An exotic atom with three π⁻ and two μ⁻ around a charge 10

Three π⁻ and two μ⁻, with masses rounded to 4/3 and 1, move in the continuum around a fixed point charge, with Coulomb forces alone: H = Σ (pᵢ²/(2mᵢ) − 10/rᵢ) + Σ 1/rᵢⱼ. The π⁻ are bosons. The μ⁻ are spin-½ fermions. Bound the lowest energy E.

Final and intermediate bounds are rounded outwards (lower ones down, upper ones up). Gaps come from the printed bounds.

1. No repulsion. The 1s orbitals have exponents 40/3 and 10 and energies −200/3 and −50, so E ≥ −3·(200/3) − 2·50 = −300.

2. Pair projections. By Cauchy–Schwarz, 1/rᵢⱼ is at least 1/⟨rᵢⱼ⟩ times the projector on both being in 1s. For 1s exponents a and b, ⟨r⟩ = 3/(2a) + 3/(2b) − (3a² + 7ab + 3b²)/(2(a + b)³). With lengths in units of 1/10:
π⁻π⁻: ⟨r⟩ = 35/(16·(4/3)) ≤ 1.641, and 10/1.641 ≥ 6.093
π⁻μ⁻: ⟨r⟩ = 3/(8/3) + 3/2 − (3·(4/3)² + 7·(4/3) + 3·1²)/(2·(7/3)³) ≤ 1.930, and 10/1.930 ≥ 5.181
μ⁻μ⁻: ⟨r⟩ = 35/16 ≤ 2.188, and 10/2.188 ≥ 4.570
Leaving 1s costs at least 50 for π⁻ and 37.5 for μ⁻. The projectors commute, so it's enough to list the extra energy by how many of each species stay in 1s:
(3, 2): 3·6.093 + 6·5.181 + 4.570 = 53.935
(3, 1): 37.5 + 3·6.093 + 3·5.181 = 71.322
(2, 2): 50 + 6.093 + 4·5.181 + 4.570 = 81.387
In all other cases the excitations alone cost more than the first row. The least is at (3, 2), so E ≥ −300 + 53.935 ≥ −246.07.

3. A trial state. The orbital e^(−ar) has ⟨p²⟩ = a² and ⟨1/r⟩ = a, and repels e^(−br) by ab(a² + 3ab + b²)/(a + b)³. Use e^(−12r) for π⁻ and e^(−8r) for μ⁻, with opposite spins for the two μ⁻.
π⁻: 12²/(8/3) − 10·12 = −66
μ⁻: 8²/2 − 10·8 = −48
π⁻π⁻: ⟨1/r⟩ = 5·12/8 = 7.5
π⁻μ⁻: ⟨1/r⟩ = 12·8·(12² + 3·12·8 + 8²)/20³ = 5.952
μ⁻μ⁻: ⟨1/r⟩ = 5·8/8 = 5
E ≤ −3·66 − 2·48 + 3·7.5 + 6·5.952 + 5 ≤ −230.78.

Result: −246.07 ≤ E ≤ −230.78. The gap is 22.1% of the trial energy's rise above step 1, 69.22. The trial orbitals correspond to charges of about 9.00 for π⁻ and 8.00 for μ⁻.

Second case. Three π⁻ and two μ⁻, with masses rounded to 4/3 and 1, move in the continuum around a fixed point charge, with Coulomb forces alone: H = Σ (pᵢ²/(2mᵢ) − 12/rᵢ) + Σ 1/rᵢⱼ.

1. No repulsion. The 1s orbitals have exponents 16 and 12 and energies −96 and −72, so E ≥ −3·96 − 2·72 = −432.

2. Pair projections. With lengths in units of 1/12:
π⁻π⁻: ⟨r⟩ = 35/(16·(4/3)) ≤ 1.641, and 12/1.641 ≥ 7.31
π⁻μ⁻: ⟨r⟩ = 3/(8/3) + 3/2 − (3·(4/3)² + 7·(4/3) + 3·1²)/(2·(7/3)³) ≤ 1.930, and 12/1.930 ≥ 6.21
μ⁻μ⁻: ⟨r⟩ = 35/16 ≤ 2.188, and 12/2.188 ≥ 5.48
Leaving 1s costs at least 72 for π⁻ and 54 for μ⁻.
(3, 2): 3·7.31 + 6·6.21 + 5.48 = 64.67
(3, 1): 54 + 3·7.31 + 3·6.21 = 94.56
(2, 2): 72 + 7.31 + 4·6.21 + 5.48 = 109.63
In all other cases the excitations alone cost more than the first row. The least is at (3, 2), so E ≥ −432 + 64.67 ≥ −367.4.

3. A trial state. Use e^(−14.6r) for π⁻ and e^(−10r) for μ⁻, with opposite spins for the two μ⁻.
π⁻: 14.6²/(8/3) − 12·14.6 ≤ −95.2
μ⁻: 10²/2 − 12·10 = −70
π⁻π⁻: ⟨1/r⟩ = 5·14.6/8 ≤ 9.13
π⁻μ⁻: ⟨1/r⟩ = 14.6·10·(14.6² + 3·14.6·10 + 10²)/24.6³ ≤ 7.37
μ⁻μ⁻: ⟨1/r⟩ = 5·10/8 = 6.25
E ≤ −3·95.2 − 2·70 + 3·9.13 + 6·7.37 + 6.25 ≤ −347.7.

Result: −367.4 ≤ E ≤ −347.7. The gap is 23.4% of the trial energy's rise above step 1, 84.3. The trial orbitals correspond to charges of about 11.0 for π⁻ and 10.0 for μ⁻.

Third case. Four π⁻ and one μ⁻, with masses rounded to 4/3 and 1, move in the continuum around a fixed point charge, with Coulomb forces alone: H = Σ (pᵢ²/(2mᵢ) − 8/rᵢ) + Σ 1/rᵢⱼ.

1. No repulsion. The 1s orbitals have exponents 32/3 and 8 and energies −128/3 and −32, so E ≥ −4·(128/3) − 32 = −608/3 ≥ −202.67.

2. Pair projections. With lengths in units of 1/8:
π⁻π⁻: ⟨r⟩ = 35/(16·(4/3)) ≤ 1.641, and 8/1.641 ≥ 4.875
π⁻μ⁻: ⟨r⟩ = 3/(8/3) + 3/2 − (3·(4/3)² + 7·(4/3) + 3·1²)/(2·(7/3)³) ≤ 1.930, and 8/1.930 ≥ 4.145
Leaving 1s costs at least 32 for π⁻ and 24 for μ⁻.
(4, 1): 6·4.875 + 4·4.145 = 45.83
(4, 0): 24 + 6·4.875 = 53.25
(3, 1): 32 + 3·4.875 + 3·4.145 = 59.06
In all other cases the excitations alone cost more than the first row. The least is at (4, 1), so E ≥ −608/3 + 45.83 = −47051/300 ≥ −156.84.

3. A trial state. Use e^(−9r) for π⁻ and e^(−6r) for μ⁻.
π⁻: 9²/(8/3) − 8·9 ≤ −41.62
μ⁻: 6²/2 − 8·6 = −30
π⁻π⁻: ⟨1/r⟩ = 5·9/8 = 5.625
π⁻μ⁻: ⟨1/r⟩ = 9·6·(9² + 3·9·6 + 6²)/15³ = 4.464
E ≤ −4·41.62 − 30 + 6·5.625 + 4·4.464 ≤ −144.87.

Result: −156.84 ≤ E ≤ −144.87. The gap is 20.7% of the trial energy's rise above step 1, 57.8. The trial orbitals correspond to charges of about 6.75 for π⁻ and 6.00 for μ⁻.

Fourth case. Four π⁻ and one μ⁻, with masses rounded to 4/3 and 1, move in the continuum around a fixed point charge, with Coulomb forces alone: H = Σ (pᵢ²/(2mᵢ) − 10/rᵢ) + Σ 1/rᵢⱼ.

1. No repulsion. The 1s orbitals have exponents 40/3 and 10 and energies −200/3 and −50, so E ≥ −4·(200/3) − 50 = −950/3 ≥ −316.67.

2. Pair projections. With lengths in units of 1/10:
π⁻π⁻: ⟨r⟩ = 35/(16·(4/3)) ≤ 1.641, and 10/1.641 ≥ 6.093
π⁻μ⁻: ⟨r⟩ = 3/(8/3) + 3/2 − (3·(4/3)² + 7·(4/3) + 3·1²)/(2·(7/3)³) ≤ 1.930, and 10/1.930 ≥ 5.181
Leaving 1s costs at least 50 for π⁻ and 37.5 for μ⁻.
(4, 1): 6·6.093 + 4·5.181 = 57.282
(4, 0): 37.5 + 6·6.093 = 74.058
(3, 1): 50 + 3·6.093 + 3·5.181 = 83.822
In all other cases the excitations alone cost more than the first row. The least is at (4, 1), so E ≥ −950/3 + 57.282 ≥ −259.39.

3. A trial state. Use e^(−12r) for π⁻ and e^(−8r) for μ⁻.
π⁻: 12²/(8/3) − 10·12 = −66
μ⁻: 8²/2 − 10·8 = −48
π⁻π⁻: ⟨1/r⟩ = 5·12/8 = 7.5
π⁻μ⁻: ⟨1/r⟩ = 12·8·(12² + 3·12·8 + 8²)/20³ = 5.952
E ≤ −4·66 − 48 + 6·7.5 + 4·5.952 ≤ −243.19.

Result: −259.39 ≤ E ≤ −243.19. The gap is 22.0% of the trial energy's rise above step 1, 73.48. The trial orbitals correspond to charges of about 9.00 for π⁻ and 8.00 for μ⁻.